Stark shift of singlet PbH₂ at 100 kV/cm

Treat singlet PbH₂ as a rigid rotor with principal axes a, b and c, ignoring nuclear spin. Its calculated dipole (B3LYP/def2-TZVPPD) is 1.61 D along the b axis. With no angular momentum about the field, a state is a function of the field's direction n = (x, y, z) in the frame (a, b, c). In GHz, with its rounded rotational constants, a coupling of 0.5034 per D·kV/cm and L = −i n×∇ on the unit sphere,

H = 148.1 L_x² + 144.8 L_y² + 73.2 L_z² − 81y.

Bound its lowest eigenvalue E, and how well 100 kV/cm orients the dipole. All claims are about this model, not about experiment.

Bounds, including derived ones and any figure marked "at least", are rounded outwards (lower ones down, upper ones up). Gaps and percentages come from the printed bounds.

The field term alone gives E ≥ −81. To use the kinetic energy, take Barta's bound E ≥ min Hψ/ψ with ψ = exp(k·n). The linear part of this local energy is (221.3k_y − 81)y, when k_x = k_z = 0, and the rest is −148.1(n×k)_x² − 144.8(n×k)_y² − 73.2(n×k)_z². Cancelling the linear part, with k ≈ (0, 0.366, 0), proves E ≥ −19.9. The better choice k = (0, 0.32, 0) has

Hψ/ψ ≈ −10.184y − 7.496x² − 15.165z².

Add 15.17(x² + y² + z² − 1), which is zero, and complete the squares:

7.674x² + 15.17(y − 0.3357)² + 0.00456z² − 16.879.

Done in exact fractions, this gives E ≥ −16.88.

From above, k = (0, 0.35, 0) has |⟨n⟩| = coth 2|k| − 1/(2|k|) = 0.226050, with |k| = 0.350000, and energy (0.226050/0.350000)(110.65·0.35² − 81·0.35). Hence E ≤ −9.555.

For a convergent ladder, keep the spherical harmonics up to J, and within the rest replace the field term by its minimum, −81. That lowers H and leaves only shell J + 1 coupled; higher shells lie above 73.2(J + 2)(J + 3) − 81. At J = 0 the coupled levels solve E = −81²/[3(140.30 − E)], the rest of shell 1 lies at 137.00 and 211.90, and the bound is the least of all these.

J | lower | Ritz (upper) | gap/|E| | time
0 | −15 | 0 | 157% | 5 ms
1 | −9.60 | −9.47 | 1.4% | 5 ms
2 | −9.58382 | −9.58357 | 0.0026% | 6 ms
3 | −9.5838025 | −9.5838022 | 3.1×10⁻⁶% | 6 ms

So the exponentials miss E by 76% from below and 0.30% from above, and the ladder passes them at J = 0 and J = 2. Second-order perturbation theory, −(81²/221.3)/3 = −9.883, is too low by at least 0.29. Harmonic libration about the field, with quanta 108.9 and 154.9, gives half their sum less 81, or 50.9, too high by at least 60.

E is concave in the field, and its slope against the relative field is −81⟨cos⟩, for the angle between dipole and field. At 99 and 101 kV/cm it is at least −9.3986 and −9.7708, against at most −9.5838 midway. So (−9.3986 + 9.5838)/0.01 ≤ 81⟨cos⟩ ≤ (−9.5838 + 9.7708)/0.01, and for singlet PbH₂ ⟨cos⟩ lies in [0.2286, 0.2309]. The next eigenvalue of this H, 218 above E without a field, lies in [214.4496, 214.4497] by the last row's matrices, which is 224.033 to 224.034 above it.

Gaps and ratios use the printed bounds unless stated. Intermediate decimals and uncertified values are each rounded from full precision. The comparisons with E use the table's best bounds, which are tighter than the worked exponentials'.